Raising a lower bound with T1 and T2 operators, a few at a time: the valence electrons of the germyl radical with its Ge–H4 bond stretched to 3.60 Å

The germyl radical (GeH₃, SMILES [GeH3]), with its Ge–H4 bond stretched from 1.54 to 3.60 Å. Bond lengths in Å: Ge–H2, Ge–H3 1.54. We keep 7 electrons in 7 delocalized ROHF/def2-SVP orbitals of the doublet, named by their main parts, and freeze the other 28. Filled in the mean field: 1 = σ(Ge–H2) + σ(Ge–H3) + sp(Ge), 2 = σ(Ge–H2) − σ(Ge–H3), 3 = σ(Ge–H2) + σ(Ge–H3) − sp(Ge). Half filled: 4 = s(H4). Empty: 5 = p(Ge), 6 = σ*(Ge–H2) − σ*(Ge–H3), 7 = σ*(Ge–H2) + σ*(Ge–H3).

Let a_p and b_p remove an up and a down electron from orbital p, and E_pq = a_p†a_q + b_p†b_q. Then H = Σ h_pq E_pq + ½ Σ (pq|rs) (E_pq E_rs − δ_qr E_ps) is defined by these rounded integrals, with h_pq = h_qp and (pq|rs) = (qp|rs) = (rs|pq). Any others are set to zero. That can drop small repulsion integrals, apart from their mean field, which we add to h. With that and the rounding, this H is only a model of the active space. Energies are in millihartree.
h11 = −2484, h22 = −2228, h33 = −2002, h44 = −1342, h55 = −1941, h66 = −1715, h77 = −1761, h13 = −21, h14 = 7, h15 = −20, h17 = −145, h26 = −18, h34 = −26, h35 = 17, h37 = 46, h45 = −47, h57 = −6
(11|11) = 410, (11|22) = 391, (11|33) = 328, (11|44) = 138, (11|55) = 338, (11|66) = 358, (11|77) = 394, (22|22) = 407, (22|33) = 300, (22|44) = 131, (22|55) = 297, (22|66) = 358, (22|77) = 388, (33|33) = 361, (33|44) = 150, (33|55) = 320, (33|66) = 326, (33|77) = 308, (44|44) = 622, (44|55) = 158, (44|66) = 140, (44|77) = 134, (55|55) = 362, (55|66) = 309, (55|77) = 313, (66|66) = 361, (66|77) = 349, (77|77) = 409
(12|12) = 128, (13|13) = 59, (15|15) = 51, (16|16) = 42, (17|17) = 61, (23|23) = 35, (25|25) = 11, (26|26) = 67, (27|27) = 71, (35|35) = 35, (36|36) = 57, (37|37) = 31, (56|56) = 15, (57|57) = 25, (67|67) = 70
(11|13) = 27, (11|17) = 33, (11|26) = −11, (11|34) = 9, (11|37) = −18, (11|45) = 8, (22|13) = 46, (22|17) = −8, (22|26) = −41, (22|34) = 8, (22|37) = −41, (22|45) = 7, (33|13) = −38, (33|14) = −4, (33|17) = 14, (33|26) = 21, (33|34) = 11, (33|37) = 17, (33|45) = 8, (44|13) = −12, (44|15) = 20, (44|17) = 4, (44|26) = 9, (44|34) = −20, (44|35) = −17, (44|37) = 6, (44|45) = −33, (44|47) = 4, (44|57) = 6, (55|13) = −27, (55|17) = 48, (55|26) = 32, (55|34) = 8, (55|37) = 5, (55|45) = 9, (66|26) = −4, (66|34) = 9, (66|37) = −21, (66|45) = 8, (77|13) = 45, (77|17) = 15, (77|26) = −43, (77|34) = 8, (77|37) = −31, (77|45) = 7
(12|16) = −11, (12|23) = 48, (12|27) = −69, (12|36) = −69, (12|46) = −4, (12|67) = 81, (13|17) = −10, (13|26) = −49, (13|37) = −26, (15|35) = −28, (15|57) = 30, (16|23) = −29, (16|27) = 34, (16|67) = −27, (17|26) = 37, (17|37) = 23, (23|27) = −40, (23|36) = −17, (23|67) = 42, (25|56) = 10, (26|37) = 32, (27|36) = 41, (27|67) = −61, (35|57) = −9, (36|67) = −41

E₀ is the lowest energy of this finite-basis H for 7 electrons with total spin 1/2. ⟨H⟩ is linear in the moments γ_pq = ⟨E_pq⟩ and Γ(pq|rs) = ⟨E_pq E_rs⟩ − δ_qr γ_ps, the spin-free one- and two-electron reduced density matrices (RDMs). As H is real, we can take the state to be real, with γ_pq = γ_qp and Γ(pq|rs) = Γ(rs|pq) = Γ(qp|sr). Minimizing ⟨H⟩ over all values of the moments that meet a chosen set of necessary conditions is a semidefinite program, and gives a lower bound (the variational 2-RDM method, or bootstrap).

Our operators are the excitations E_pq, the triplet excitations M_pq = √6 b_p†a_q, the singlet pairs S_pq = b_q a_p + b_p a_q, the triplet pairs T_pq = √6 a_q a_p, the hole pairs S† and T†, and c_p = √2 a_p and c†. The square roots only clear fractions. Averaging a state over all directions of its spin leaves γ and Γ unchanged, so we always do so, for trial states too. Then γ and Γ determine the averages of our operators' products, through ⟨a_p†a_q⟩ = γ_pq/2, ⟨a_p†b_r†b_s a_q⟩ = [2Γ(pq|rs) + Γ(ps|rq)]/6 and ⟨a_p†a_r†a_s a_q⟩ = [Γ(pq|rs) − Γ(ps|rq)]/6, and the same with a and b exchanged.

The N-representability conditions that we impose are:
- Sum rules, two for the number of electrons and one for the total spin: Σ γ_pp = 7, Σ_r Γ(pq|rr) = 6γ_pq and Σ Γ(pq|qp) = −12.
- The square O†O has ⟨O†O⟩ ≥ 0 for every real combination O of the operators in a chosen basis, so that their moment matrix ⟨A†B⟩ is positive semidefinite. It has a block for each type of operator, and the constant 1 counts as type E. Complete blocks give the P (S, T), Q (S†, T†) and G (E, M) conditions.

For a cubic operator O, the three-body terms cancel in the anticommutator {O†, O} = O†O + OO†, which we take as its square. So ⟨{O†, O}⟩ ≥ 0 is one more condition on the same moments (Erdahl). Cubic operators in the basis get blocks of their own, with entries ⟨{A†, B}⟩. The blocks Ec and Ma hold the products E_pq c_r (spin 1/2) and M_pq a_r (spin 3/2), and if complete they give the T2 condition. Sc and Ta hold S_pq c_r (spin 1/2) and T_pq a_r (spin 3/2), and give T1. Not all are independent, as S_pq c_r + S_qr c_p + S_rp c_q = 0.

This H is small enough to diagonalize, so we do that first. To make a trial state, we take the main kets of the exact lowest state, and optimize and round their amplitudes. This trial state, which we don't normalize, gives an upper bound. In its kets, pq creates the singlet pair a_p†b_q† + a_q†b_p†, pp creates a_p†b_p†, and a lone p creates a_p†.
ψ = 500|11 22 33 4⟩ − 62|11 22 55 4⟩ − 32|11 33 66 4⟩ − 30|11 22 66 4⟩ − 30|11 33 77 4⟩ − 25|13 22 55 4⟩ − 25|22 33 55 4⟩ + 19|11 23 67 4⟩ − 19|22 33 77 4⟩ − 15|11 22 77 4⟩ + 15|12 33 67 4⟩ + 13|13 22 77 4⟩ − 11|22 33 66 4⟩ − 6|11 22 37 4⟩ + 6|11 22 44 5⟩ + 5|11 66 77 4⟩ + 5|17 22 33 4⟩ + 5|22 55 77 4⟩ + 4|11 26 33 4⟩ + 4|11 55 66 4⟩ + 4|11 55 77 4⟩ + 4|22 55 66 4⟩ − 3|11 27 36 4⟩ − 3|12 55 67 4⟩ + 3|33 66 77 4⟩ − 2|11 26 55 4⟩ + 2|13 22 66 4⟩ − 2|13 26 55 4⟩ + 2|13 55 66 4⟩ − 2|13 66 77 4⟩ − 2|23 55 67 4⟩ + 2|33 55 66 4⟩ + 2|33 55 77 4⟩ + |13 26 77 4⟩
Its energy is U ≈ −9159.602, and its correlation energy, counted from its first ket, is 38. The orbitals hold 1.98, 1.97, 1.95, 1.00, 0.04, 0.03 and 0.03 electrons. By the gap we mean U minus the lower bound, and by a gain or loss a rise or fall of the lower bound. We also use E₀ to judge our progress and decide when to stop.

We start with every linear and quadratic operator in the basis. The bound is then −9168.46.

At each step we look for single operators or small groups that would rule out the current minimizer, and shortlist them, mainly by cheap estimates that use ψ. We try each candidate by solving again, and keep the one that raises the bound most per operator. Those that we show or work through are picked afterwards: the winner, and a sample that favours large gains and violations. Choices are made before rounding, and ties or very near ties are broken arbitrarily. Gains, losses and computed bounds follow from the rounded gaps, so a very small gain or loss shows as zero. Moments, matrix entries, weights and other diagnostics are each rounded from unrounded values, so they can disagree in the last digits, or show as zero when small. Numbers are computed in floating point unless they are called proved. Proved bounds are rounded outwards, and the windows between them come from the printed numbers, as do percentages. By the minimizer we mean the optimal moments, taken near their analytic centre if they aren't unique.

The dual solution is a certificate: it writes ⟨H⟩ as the bound plus nonnegative terms, such as weighted squares. A term's slack is its value in ψ, so the slacks add up to the gap and show where the bound, or ψ, falls short. In a tight certificate, an operator's square can therefore have a large weight only if the operator nearly annihilates ψ. A certificate's split into squares isn't unique, so squares that we quote in different places can come from different splits.

Step 1. The gap is 8.86. We try 48 candidates, and show 7.
Terms with most slack, taking at most one from each block: the square of M11 − 0.79 M13 − 0.53 M26 − 0.35 M37 + … with weight 31 has 0.9; the square of S11† − 0.95 S13† + 0.46 S33† + 0.32 S17† + … with weight 51 has 0.9; the square of E77 + 0.76 E22 + 0.65 E13 − 2.59 + … with weight 66 has 0.8.
The off-diagonal moments that lower the minimizer's energy most, relative to ψ, are Γ(15|51) = −0.12 (−0.03 in ψ; coefficient 51 in ⟨H⟩, counting every term with this moment), γ45 = 0.04 (0.00 in ψ; coefficient −94 in ⟨H⟩) and Γ(17|17) = −0.13 (−0.08 in ψ; coefficient 61 in ⟨H⟩).
Gains from some candidates: E37c2 → 0.00; E43c5 and E45c3 → 0.07; M54a5 → 0.16; S33c2, S66c2 and S77c2 → 0.50; S34c5 and S35c4 → 0.15; S44c7 → 0.00; T14a5 and T34a5 → 0.14.
A larger group can help where its members can't. So when progress is slow, we may also add many of a block's operators at once, and repeatedly drop those that the certificate needs least. Of the groups along the way that are small enough for one step (never over 14) and keep over 15% of the gain that the pruning starts with, we take the one that gains most per operator. Blocks that are hardly violated or lack fewer than four operators are left out. A dash means that the operators added gain too little to be worth pruning, or that pruning left no such group. In blocks Ec, Ma and Sc the pruning starts from only 64 of the missing operators.
block | lowest eigenvalue if complete | missing operators | gain from all | group left by pruning | its gain | per operator
Ec | −0.078 | 343 | 8.18 | E23c2, E26c7, E27c6, E33c3, E36c6, E44c3, E53c5, E66c3 | 0.44 | 0.055
Ma | −0.16 | 147 | 5.34 | M23a7, M36a7, M54a5, M61a7, M63a7, M71a6, M73a6 | 1.59 | 0.23
Sc | −0.13 | 147 | 6.19 | S11c6, S12c7, S13c2, S13c6, S22c6, S23c7, S33c2, S33c6, S36c7, S55c6, S66c2, S77c2 | 2.40 | 0.20
Ta | −0.074 | 35 | 1.18 | T12a7, T13a6, T26a7 | 0.33 | 0.11
We keep M23a7, M36a7, M54a5, M61a7, M63a7, M71a6 and M73a6.

Step 2. The gap is 7.27. We try 48 candidates, and show 4.
Gains from some candidates: M33a4 → 0.15; M54a7 → 0.00; M55a6 → 0.18; T26a7 → 0.09.
We again add many operators at once and prune them. In blocks Ec, Ma and Sc the pruning starts from only 64 of the missing operators.
block | lowest eigenvalue if complete | missing operators | gain from all | group left by pruning | its gain | per operator
Ec | −0.061 | 343 | 6.60 | E11c1, E11c3, E13c1, E15c5, E21c2, E22c5, E23c2, E25c2, E33c1, E33c3, E44c1, E53c5, E55c1 | 0.29 | 0.022
Ma | −0.078 | 140 | 3.75 | M11a6, M12a3, M12a7, M22a6, M31a2, M72a7 | 0.78 | 0.13
Sc | −0.089 | 147 | 4.67 | S11c6, S12c7, S13c2, S13c6, S22c6, S23c7, S33c2, S33c6, S36c7, S37c6, S55c6, S66c2, S67c1, S77c2 | 1.65 | 0.12
Ta | −0.038 | 35 | 0.67 | T12a7, T13a6, T14a5, T14a7, T23a6, T26a7, T34a5 | 0.31 | 0.044
We keep M55a6.

Step 3. The gap is 7.09. We try 51 candidates, and show 8.
(a) The minimizer has Γ(35|53) = −0.11 (−0.01 in ψ; coefficient 35 in ⟨H⟩) and Γ(45|54) = 0.08 (−0.02 in ψ; coefficient 0 in ⟨H⟩). For A = M54a5 and B = M33a4,
⟨{A†, A}⟩ = 3γ55 − Γ(44|55) − 2Γ(45|54) − 3Γ(55|55) = 0
⟨{A†, B}⟩ = Γ(33|55) + 2Γ(35|53) = −0.107, ⟨{B†, B}⟩ = 3γ33 − 3Γ(33|33) − Γ(33|44) − 2Γ(34|43) = 0.18
So O = A + 0.5B has ⟨{O†, O}⟩ = −0.062, against 0.010 in ψ.
Adding M33a4 gains 0.15.
(b) The minimizer has γ55 = 0.14 (0.04 in ψ). For A = S44c5,
⟨{A†, A}⟩ = 8 − 8γ44 − 4γ55 + 4Γ(44|44) + 4Γ(44|55) = −0.024
So O = A has ⟨{O†, O}⟩ = −0.024, against 0.0005 in ψ.
Adding S44c5 gains 0.06.
(c) The minimizer has γ66 = 0.035 (0.027 in ψ) and γ77 = 0.033 (0.025 in ψ). For A = T26a7,
⟨{A†, A}⟩ = 6 − 3γ22 − 3γ66 − 3γ77 + Γ(22|66) + Γ(22|77) − Γ(26|62) − Γ(27|72) + Γ(66|77) − Γ(67|76) = −0.013
So O = A has ⟨{O†, O}⟩ = −0.013, against 0 in ψ.
Adding T26a7 gains 0.08.
Gains from other candidates: M12a3, M21a3 and M21a4 → 0.13; M21a3 → 0.09; M22a6 → 0.05; S35c1, S57c1 and S57c3 → 0.14; S35c1 and S57c3 → 0.11.
We keep M33a4.

Step 4. The gap is 6.94. We try 48 candidates, and show 7.
Gains from some candidates: M13a6 → 0.04; M33a6 → 0.10; M54a7 and M74a5 → 0.02; M64a6 → 0.03; S33c5, S35c1 and S57c3 → 0.07; S44c5 → 0.06; T26a7 → 0.09.
We again add many operators at once and prune them. In blocks Ec, Ma and Sc the pruning starts from only 64 of the missing operators.
block | lowest eigenvalue if complete | missing operators | gain from all | group left by pruning | its gain | per operator
Ec | −0.064 | 343 | 6.27 | E11c1, E11c3, E13c1, E15c5, E22c5, E23c2, E25c2, E33c1, E33c3, E43c5, E44c1, E45c3, E53c5, E55c1 | 0.18 | 0.013
Ma | −0.061 | 138 | 3.42 | M11a6, M12a3, M12a7, M22a6, M31a2, M31a6, M32a7, M61a3, M62a6, M72a7 | 1.19 | 0.12
Sc | −0.089 | 147 | 4.35 | S11c6, S12c7, S13c2, S13c6, S22c6, S23c7, S33c2, S33c6, S36c7, S37c6, S55c6, S66c2, S67c1, S77c2 | 1.49 | 0.11
Ta | −0.042 | 35 | 0.69 | T12a7, T13a6, T14a7, T23a6, T26a7 | 0.22 | 0.044
We keep M11a6, M12a3, M12a7, M22a6, M31a2, M31a6, M32a7, M61a3, M62a6 and M72a7.

Step 5. The gap is 5.75. We try 48 candidates, and show 11.
(a) The minimizer has Γ(77|77) = 0.023 (0.015 in ψ) and Γ(66|77) = 0.021 (0.011 in ψ). For A = M76a7, B = M73a6, C = M63a7 and D = M71a6,
⟨{A†, A}⟩ = 3γ77 − Γ(66|77) − 2Γ(67|76) − 3Γ(77|77) = 0.0038
⟨{A†, B}⟩ = Γ(36|67) − Γ(37|66) + 3Γ(37|77) = −0.0135, ⟨{B†, B}⟩ = 3γ77 + Γ(33|66) − 2Γ(33|77) − Γ(36|63) − Γ(37|73) − 2Γ(66|77) − Γ(67|76) = 0.044
⟨{A†, C}⟩ = −3Γ(36|76) = −0.004, ⟨{B†, C}⟩ = −3Γ(67|67) = −0.041, ⟨{C†, C}⟩ = 3γ66 − 2Γ(33|66) + Γ(33|77) − Γ(36|63) − Γ(37|73) − 2Γ(66|77) − Γ(67|76) = 0.085
⟨{A†, D}⟩ = Γ(16|67) − Γ(17|66) + 3Γ(17|77) = 0.003, ⟨{B†, D}⟩ = Γ(13|66) − 2Γ(13|77) − Γ(16|63) − Γ(17|73) = 0.022, ⟨{C†, D}⟩ = 0, ⟨{D†, D}⟩ = 3γ77 + Γ(11|66) − 2Γ(11|77) − Γ(16|61) − Γ(17|71) − 2Γ(66|77) − Γ(67|76) = 0.08
So O = A + 0.6B + 0.3C − 0.2D has ⟨{O†, O}⟩ = −0.0094, against 0.0044 in ψ.
Adding M76a7 gains 0.14.
(b) The minimizer has γ77 = 0.031 (0.025 in ψ) and Γ(12|46) = 0.017 (0.000 in ψ; coefficient −8 in ⟨H⟩). For A = T26a7 and B = T14a7,
⟨{A†, A}⟩ = 6 − 3γ22 − 3γ66 − 3γ77 + Γ(22|66) + Γ(22|77) − Γ(26|62) − Γ(27|72) + Γ(66|77) − Γ(67|76) = −0.002
⟨{A†, B}⟩ = Γ(12|46) − Γ(16|42) = 0.023, ⟨{B†, B}⟩ = 6 − 3γ11 − 3γ44 − 3γ77 + Γ(11|44) + Γ(11|77) − Γ(14|41) − Γ(17|71) + Γ(44|77) − Γ(47|74) = 0.010
So O = A − 0.8B has ⟨{O†, O}⟩ = −0.032, against 0.030 in ψ.
Adding T14a7 and T26a7 gains 0.05, and separately they gain 0.00 and 0.00.
Gains from other candidates: E52c6 → 0.00; M11a2 → 0.10; M11a4 → 0.01; M21a3 → 0.05; M21a7 → 0.07; M42a7 → 0.07; S35c1 → 0.00; S44c5 → 0.09; S44c6 → 0.01.
We keep M76a7.

In tables, O combines the new operators, and perhaps some already in the basis, so that its square has a negative average at the minimizer.

Step 6. The gap is 5.61. We try 48 candidates, and show 8.
Slack in each block or other part of the certificate, leaving out any that rounds to zero: E 2.3, M 1.0, S 0.9, S† 0.7, Ma 0.7.
Off the diagonal, the energy is lowered most by Γ(15|51) = −0.09 (−0.03 in ψ; coefficient 51 in ⟨H⟩), Γ(17|17) = −0.12 (−0.08 in ψ; coefficient 61 in ⟨H⟩), Γ(15|15) = −0.14 (−0.10 in ψ; coefficient 51 in ⟨H⟩) and Γ(35|53) = −0.07 (−0.01 in ψ; coefficient 35 in ⟨H⟩).
The minimizer has Γ(33|33) = 1.80 (1.93 in ψ). For A = S33c6, B = S22c6 and C = S55c6,
⟨{A†, A}⟩ = 8 − 8γ33 − 4γ66 + 4Γ(33|33) + 4Γ(33|66) = 0.092
⟨{A†, B}⟩ = 4Γ(23|23) = 0.040, ⟨{B†, B}⟩ = 8 − 8γ22 − 4γ66 + 4Γ(22|22) + 4Γ(22|66) = 0.03
⟨{A†, C}⟩ = 4Γ(35|35) = −0.85, ⟨{B†, C}⟩ = 4Γ(25|25) = 0.04, ⟨{C†, C}⟩ = 8 − 8γ55 − 4γ66 + 4Γ(55|55) + 4Γ(55|66) = 7.36
So O = A − 0.7B + 0.1C has ⟨{O†, O}⟩ = −0.051, against 0.031 in ψ.
Adding S22c6, S33c6 and S55c6 gains 0.07, though none of them helps alone.
Other candidates:
add | O | ⟨{O†, O}⟩ | in ψ | gain
E14c4 | E14c4 | −0.0016 | 0 | 0.01
M11a2 | M62a6 + 0.8 M11a2 + 0.7 M61a7 + 0.5 M63a7 + 0.4 M31a6 + 0.3 M32a7 | −0.0034 | 0.018 | 0.13
M21a4 | M21a4 + 0.9 M11a6 − 0.9 M22a6 + 0.7 M12a7 | −0.043 | 0.084 | 0.07
M42a7 | M42a7 + 0.8 M61a7 + 0.5 M32a7 + 0.3 M71a6 | −0.028 | 0.055 | 0.08
M64a5, M64a7, M74a6 | M64a7 + 0.9 M74a6 − 0.5 M64a5 | −0.048 | 0.040 | 0.07
S44c5 | S44c5 | −0.024 | 0.0005 | 0.09
T14a7, T26a7 | T26a7 − 0.7 T14a7 | −0.031 | 0.023 | 0.07
We keep M11a2.

Step 7. The gap is 5.48. We try 48 candidates, and show 9.
Terms with most slack: the square of E12 + 0.86 E76 + 0.64 E23 − 0.53 E27 + … with weight 72 has 0.6; the square of M66 + 0.81 M77 + 0.72 M13 − 0.7 M11 + … with weight 28 has 0.5; the square of M61a7 + 0.79 M71a6 − 0.58 M73a6 + 0.56 M11a6 + … with weight 26 has 0.38.
The minimizer has Γ(12|46) = 0.018 (0.000 in ψ; coefficient −8 in ⟨H⟩) and Γ(22|34) = 0.027 (0.000 in ψ; coefficient 16 in ⟨H⟩). For A = M42a7, B = M61a7, C = M32a7 and D = M71a6,
⟨{A†, A}⟩ = 3γ44 − 2Γ(22|44) + Γ(22|77) − Γ(24|42) − Γ(27|72) − 2Γ(44|77) − Γ(47|74) = 0.013
⟨{A†, B}⟩ = −2Γ(12|46) − Γ(16|42) = −0.025, ⟨{B†, B}⟩ = 3γ66 − 2Γ(11|66) + Γ(11|77) − Γ(16|61) − Γ(17|71) − 2Γ(66|77) − Γ(67|76) = 0.039
⟨{A†, C}⟩ = 3γ34 − 2Γ(22|34) − Γ(23|42) − 2Γ(34|77) − Γ(37|74) = −0.020, ⟨{B†, C}⟩ = −2Γ(12|36) − Γ(16|32) = −0.006, ⟨{C†, C}⟩ = 3γ33 − 2Γ(22|33) + Γ(22|77) − Γ(23|32) − Γ(27|72) − 2Γ(33|77) − Γ(37|73) = 0.04
⟨{A†, D}⟩ = 0, ⟨{B†, D}⟩ = −3Γ(67|67) = −0.040, ⟨{C†, D}⟩ = 0, ⟨{D†, D}⟩ = 3γ77 + Γ(11|66) − 2Γ(11|77) − Γ(16|61) − Γ(17|71) − 2Γ(66|77) − Γ(67|76) = 0.08
So O = A + 0.8B + 0.4C + 0.3D has ⟨{O†, O}⟩ = −0.027, against 0.052 in ψ.
Adding M42a7 gains 0.08.
Other candidates:
add | O | ⟨{O†, O}⟩ | in ψ | gain
E14c4 | E14c4 | −0.0016 | 0 | 0.01
E24c4 | E24c4 | −0.0020 | 0 | 0.01
M12a4 | M11a6 − M12a4 + 0.9 M12a7 − 0.9 M22a6 | −0.030 | 0.084 | 0.07
M21a3 | M11a6 + 0.8 M11a2 + 0.8 M12a7 + 0.7 M21a3 − 0.7 M22a6 + 0.3 M31a2 | −0.0062 | 0.025 | 0.15
M54a7 | M54a5 + 0.5 M33a4 − 0.3 M54a7 | −0.010 | 0.020 | 0.02
M64a7, M74a6 | M74a6 + 0.9 M64a7 | −0.032 | 0.014 | 0.05
S44c5 | S44c5 | −0.025 | 0.0005 | 0.08
T14a7, T26a7 | T26a7 − 0.8 T14a7 | −0.035 | 0.030 | 0.06
We keep M21a3. Since M21a3 puts an electron into the nearly full orbital 2, and its adjoint puts an electron into the nearly full orbital 1, both nearly annihilate ψ, and its square averages to only 0.045 there. The new certificate has M21a3 in the square of M61a7 + 0.61 M62a6 + 0.56 M71a6 + 0.29 M63a7 + 0.29 M21a3 + …, with weight 33, and its cross terms with M21a3 supply 11 of the coefficient 74 of Γ(17|62) in ⟨H⟩.

Step 8. The gap is 5.33. We try 50 candidates, and show 5.
Gains from some candidates: E14c4 → 0.01; M11a4 → 0.01; M21a4 → 0.10; M64a6 → 0.00; S35c1 and S57c3 → 0.02.
We again add many operators at once and prune them. In blocks Ec, Ma and Sc the pruning starts from only 64 of the missing operators.
block | lowest eigenvalue if complete | missing operators | gain from all | group left by pruning | its gain | per operator
Ec | −0.065 | 343 | 4.66 | E11c1, E11c3, E13c1, E15c5, E22c3, E33c1, E33c3, E36c6, E44c3, E53c5, E55c1, E66c3 | 0.35 | 0.029
Ma | −0.058 | 125 | 1.81 | M11a3, M11a4, M11a7, M12a6, M13a4, M22a4, M31a3, M31a4, M31a7, M51a5, M64a6, M66a7, M71a3, M74a7 | 0.56 | 0.040
Sc | −0.081 | 147 | 3.39 | S22c3, S55c1, S55c3, S66c1, S67c2 | 0.55 | 0.11
Ta | −0.041 | 35 | 0.45 | T13a5, T14a5, T14a7, T24a6, T26a7, T34a5, T34a7 | 0.24 | 0.034
We keep S22c3, S55c1, S55c3, S66c1 and S67c2.

Step 9. The gap is 4.78. We try 48 candidates, and show 10.
The minimizer has γ55 = 0.10 (0.04 in ψ) and Γ(45|74) = −0.032 (0.000 in ψ; coefficient 0 in ⟨H⟩). For A = T14a7, B = T26a7 and C = T14a5,
⟨{A†, A}⟩ = 6 − 3γ11 − 3γ44 − 3γ77 + Γ(11|44) + Γ(11|77) − Γ(14|41) − Γ(17|71) + Γ(44|77) − Γ(47|74) = 0.017
⟨{A†, B}⟩ = Γ(12|46) − Γ(16|42) = 0.026, ⟨{B†, B}⟩ = 6 − 3γ22 − 3γ66 − 3γ77 + Γ(22|66) + Γ(22|77) − Γ(26|62) − Γ(27|72) + Γ(66|77) − Γ(67|76) = 0.011
⟨{A†, C}⟩ = −3γ57 + Γ(11|57) − Γ(15|71) + Γ(44|57) − Γ(45|74) = 0.032, ⟨{B†, C}⟩ = 0, ⟨{C†, C}⟩ = 6 − 3γ11 − 3γ44 − 3γ55 + Γ(11|44) + Γ(11|55) − Γ(14|41) − Γ(15|51) + Γ(44|55) − Γ(45|54) = 0.05
So O = A − 0.8B − 0.5C has ⟨{O†, O}⟩ = −0.037, against 0.063 in ψ.
Adding T14a5, T14a7 and T26a7 gains 0.03, though none of them helps alone.
Other candidates:
add | O | ⟨{O†, O}⟩ | in ψ | gain
E24c4 | E24c4 | −0.0033 | 0 | 0.02
M21a7 | (no short one found with round coefficients and a sizeable violation) | – | – | 0.11
M22a4 | M54a5 + 0.6 M22a4 + 0.5 M33a4 | −0.016 | 0.010 | 0.02
M54a7, M74a5, M74a7 | M74a7 − 0.5 M74a5 − 0.3 M54a7 | −0.026 | 0.062 | 0.03
S26c7 | S26c7 − 0.7 S67c2 − 0.6 S66c1 + 0.4 S55c1 − 0.3 S55c3 + 0.04 S22c3 | −0.0065 | 0.016 | 0.06
S33c7 | S67c2 + 0.5 S66c1 − 0.46 S55c1 + 0.4 S55c3 + 0.1 S33c7 − 0.04 S22c3 | −0.0012 | 0.011 | 0.03
S35c4 | S35c4 − 0.6 S55c3 + 0.3 S55c1 | −0.026 | 0.044 | 0.03
S44c2, S45c2, S46c1 | S44c2 − 0.5 S45c2 − 0.3 S46c1 | −0.016 | 0.016 | 0.01
S44c5 | S44c5 | −0.033 | 0.0005 | 0.10
We keep M21a7. Since M21a7 takes an electron from the nearly empty orbital 7, and its adjoint puts an electron into the nearly full orbital 1, both nearly annihilate ψ, and its square averages to only 0.062 there.

Step 10. The gap is 4.67. We try 48 candidates, and show 8.
add | O | ⟨{O†, O}⟩ | in ψ | gain
M32a3 | (no short one found with round coefficients and a sizeable violation) | – | – | 0.10
M42a7 | M42a7 + M61a7 + 0.5 M32a7 + 0.4 M71a6 | −0.026 | 0.059 | 0.08
M64a7, M65a7 | M64a7 − M76a7 − 0.7 M65a7 − 0.5 M61a7 − 0.5 M63a7 − 0.5 M73a6 | −0.025 | 0.078 | 0.03
M74a5 | M54a5 + 0.4 M33a4 − 0.4 M74a5 | −0.014 | 0.023 | 0.02
S35c4 | S35c4 − 0.6 S55c3 + 0.3 S55c1 | −0.028 | 0.044 | 0.04
S44c5 | S44c5 | −0.031 | 0.0005 | 0.09
T13a7, T14a7, T26a7 | T26a7 − 0.8 T14a7 − 0.2 T13a7 | −0.019 | 0.032 | 0.02
T14a5, T14a7, T26a7 | T14a7 − 0.8 T26a7 − 0.5 T14a5 | −0.036 | 0.063 | 0.03
We keep M32a3.

Step 11. The gap is 4.57. We try 48 candidates, and show 7.
(a) The minimizer has γ22 = 1.965 (1.974 in ψ). For A = E24c4,
⟨{A†, A}⟩ = γ22 − Γ(22|44) + Γ(44|44) = −0.0032
So O = A has ⟨{O†, O}⟩ = −0.0032, against 0 in ψ.
Adding E24c4 gains 0.02.
(b) The minimizer has γ55 = 0.10 (0.04 in ψ). For A = S44c5,
⟨{A†, A}⟩ = 8 − 8γ44 − 4γ55 + 4Γ(44|44) + 4Γ(44|55) = −0.031
So O = A has ⟨{O†, O}⟩ = −0.031, against 0.0005 in ψ.
Adding S44c5 gains 0.10.
Gains from other candidates: M21a4 → 0.10; M64a6 and M74a7 → 0.05; M74a5 → 0.02; S11c7 → 0.04; T14a5, T14a7 and T26a7 → 0.03.
We keep S44c5, which takes three electrons from s(H4) and p(Ge).

Step 12. The gap is 4.47. We try 48 candidates, and show 8.
(a) The minimizer has γ55 = 0.10 (0.04 in ψ). For A = S35c4, B = S55c3 and C = S55c1,
⟨{A†, A}⟩ = 4 − 2γ33 − 2γ44 − 2γ55 + Γ(33|44) + 2Γ(33|55) + 2Γ(35|53) + Γ(44|55) = 0.016
⟨{A†, B}⟩ = 2γ45 + 2Γ(34|53) − 2Γ(45|55) = 0.059, ⟨{B†, B}⟩ = 8 − 4γ33 − 8γ55 + 4Γ(33|55) + 4Γ(55|55) = 0.116
⟨{A†, C}⟩ = 2Γ(14|53) = 0.004, ⟨{B†, C}⟩ = −4γ13 + 4Γ(13|55) = 0.09, ⟨{C†, C}⟩ = 8 − 4γ11 − 8γ55 + 4Γ(11|55) + 4Γ(55|55) = 0.14
So O = A − 0.7B + 0.3C has ⟨{O†, O}⟩ = −0.033, against 0.052 in ψ.
Adding S35c4 gains 0.08.
(b) The minimizer has Γ(12|46) = 0.015 (0.000 in ψ; coefficient −8 in ⟨H⟩) and γ22 = 1.966 (1.974 in ψ). For A = M11a6, B = M21a4, C = M12a7 and D = M22a6,
⟨{A†, A}⟩ = 3γ11 − 3Γ(11|11) − Γ(11|66) − 2Γ(16|61) = 0.0272
⟨{A†, B}⟩ = −2Γ(12|46) − Γ(16|42) = −0.0241, ⟨{B†, B}⟩ = 3γ22 − 2Γ(11|22) + Γ(11|44) − Γ(12|21) − Γ(14|41) − 2Γ(22|44) − Γ(24|42) = 0.043
⟨{A†, C}⟩ = Γ(12|67) − Γ(17|62) = −0.0252, ⟨{B†, C}⟩ = 0, ⟨{C†, C}⟩ = 3γ11 − 2Γ(11|22) − 2Γ(11|77) − Γ(12|21) − Γ(17|71) + Γ(22|77) − Γ(27|72) = 0.064
⟨{A†, D}⟩ = −Γ(11|22) − 2Γ(12|21) = −0.0042, ⟨{B†, D}⟩ = Γ(12|46) − Γ(16|42) = 0.0210, ⟨{C†, D}⟩ = −2Γ(12|67) − Γ(17|62) = 0.025, ⟨{D†, D}⟩ = 3γ22 − 3Γ(22|22) − Γ(22|66) − 2Γ(26|62) = 0.040
So O = A + 0.8B + 0.6C − 0.6D has ⟨{O†, O}⟩ = −0.010, against 0.060 in ψ.
Adding M21a4 gains 0.09.
Gains from other candidates: M16a7 → 0.08; M42a7 → 0.09; M74a5 and M74a7 → 0.03; S26c7 → 0.05; S44c2 and S45c2 → 0.01; T14a7 and T26a7 → 0.01.
We keep M21a4.

Step 13. The gap is 4.38. We try 48 candidates, and show 6.
add | O | ⟨{O†, O}⟩ | in ψ | gain
M16a7 | (no short one found with round coefficients and a sizeable violation) | – | – | 0.08
M64a7, M65a7, M74a6 | M64a7 + 0.8 M74a6 − 0.7 M65a7 | −0.047 | 0.038 | 0.05
M74a5, M74a7 | M74a7 + 0.9 M54a5 − 0.6 M74a5 + 0.5 M33a4 | −0.037 | 0.077 | 0.02
S11c5, S33c5, S57c1 | S57c1 + 0.4 S33c5 − 0.2 S11c5 | −0.019 | 0.0090 | 0.08
S35c4 | S35c4 − 0.7 S55c3 + 0.4 S55c1 | −0.030 | 0.050 | 0.07
T14a6, T24a7, T25a7 | T24a7 − T25a7 + 0.4 T14a6 | −0.040 | 0.066 | 0.01
We keep M16a7.

At steps 5, 9 and 12 we also tried adding many operators at once and pruning them, but got no better small group. With 32 operators added, the bound is −9163.90 and the gap is 4.30. We stop here to keep the program small.

Gains from completing one block: Ma → 1.26; Sc → 2.46; Ta → 0.18.
Completing every cubic block would leave a gap of 0.642.

To see which of the first 12 choices still matter, we take each out of the final basis in turn:
operators | gain when added | loss if removed now
M23a7, M36a7, M54a5, M61a7, M63a7, M71a6, M73a6 | 1.59 | 2.35
M55a6 | 0.18 | 0.20
M33a4 | 0.15 | 0.13
M11a6, M12a3, M12a7, M22a6, M31a2, M31a6, M32a7, M61a3, M62a6, M72a7 | 1.19 | 1.65
M76a7 | 0.14 | 0.08
M11a2 | 0.13 | 0.19
M21a3 | 0.15 | 0.12
S22c3, S55c1, S55c3, S66c1, S67c2 | 0.55 | 0.58
M21a7 | 0.11 | 0.11
M32a3 | 0.10 | 0.09
S44c5 | 0.10 | 0.10
M21a4 | 0.09 | 0.09

A cheaper search takes the candidate with the highest score per operator at each step, without trying the others. Let −v be the lowest eigenvalue that the candidate's block would have at the minimizer, and s the average in ψ of that eigenvector's square. To offset the factors √6, we divide the violations in blocks Ma and Ta by 1.5 before comparing them. From the same start, each score picks up to 19 operators, and stops sooner if it finds no candidate that fits. These are its picks, and the gap after each:
By the violation v: M54a5 → 8.70; M33a4 → 8.55; S44c5 → 8.50; S33c2, S66c2 and S77c2 → 7.98; S13c2 → 7.56; S25c7 → 7.53; S55c2 → 7.52; S11c2 → 7.49; S15c6 → 7.44; S35c4, S55c1, S55c3 and S66c1 → 7.14; S22c1 → 6.89; S37c1 → 6.83; S15c4 → 6.80; S26c3 → 6.69.
By the relative violation v/(v + s): E14c4 → 8.86; E24c4 → 8.85; T26a7 → 8.80; M54a5 → 8.64; E54c4 → 8.64; E74c4 → 8.62; E64c4 → 8.62; S44c5 → 8.59; E34c4 → 8.59; M33a4 → 8.42; S44c3 → 8.41; S44c7 → 8.40; S45c3 → 8.36; S44c1 → 8.36; E54c5 → 8.35; S34c7 → 8.34; E34c2 → 8.34; S14c5 → 8.30; E34c1 → 8.30.
By their product v²/(v + s): M54a5 → 8.70; M33a4 → 8.55; S44c5 → 8.50; S33c2, S66c2 and S77c2 → 7.98; S13c2 → 7.56; S35c4, S55c1, S55c3 and S66c1 → 7.28; S22c1 → 7.09; M22a4 → 7.05; S77c1 → 6.91; M11a4 → 6.85; S15c4 → 6.82; M54a7, M74a5 and M74a7 → 6.78.
The search above, which also added many operators at once and pruned them, left 5.75 after 19 operators.

The sum-of-squares certificate for the conditions that we chose, rounded to rational numbers and verified in exact arithmetic, proves E₀ ≥ −9163.90. These are some of its main squares:
weight | operator | slack
68 | S77 + 0.79 S66 + 0.12 S22 − 0.11 S26 + … | 0.17
47 | M61a7 + 0.6 M71a6 + 0.49 M62a6 + 0.23 M11a2 + … | 0.23
24 | S67c2 + 0.57 S66c1 − 0.49 S55c1 + 0.4 S55c3 + … | 0.27
16 | M11a6 − 0.76 M31a6 − 0.63 M32a7 − 0.53 M63a7 + … | 0.18
13 | M72a7 + 0.84 M76a7 + 0.62 M73a6 + 0.33 M11a2 + … | 0.08
6.2 | M62a6 + 0.75 M11a2 + 0.51 M76a7 + 0.47 M12a3 + … | 0.07
To see why S77 and S22 go together, note that S77|11 33 77 4⟩ = S22|11 22 33 4⟩. These kets have amplitudes −30 and 500 in ψ, so they cancel in S77 + 0.06 S22. Its square averages to 0.015 in ψ, against 0.029 for S77 alone.

With the trial state, we have proved −9163.90 ≤ E₀ ≤ −9159.60, a window of 4.30, or 11% of ψ's correlation energy. Our earlier diagonalization gave E₀ ≈ −9159.78, so the lower bound is off by 4.12 and the upper by 0.18.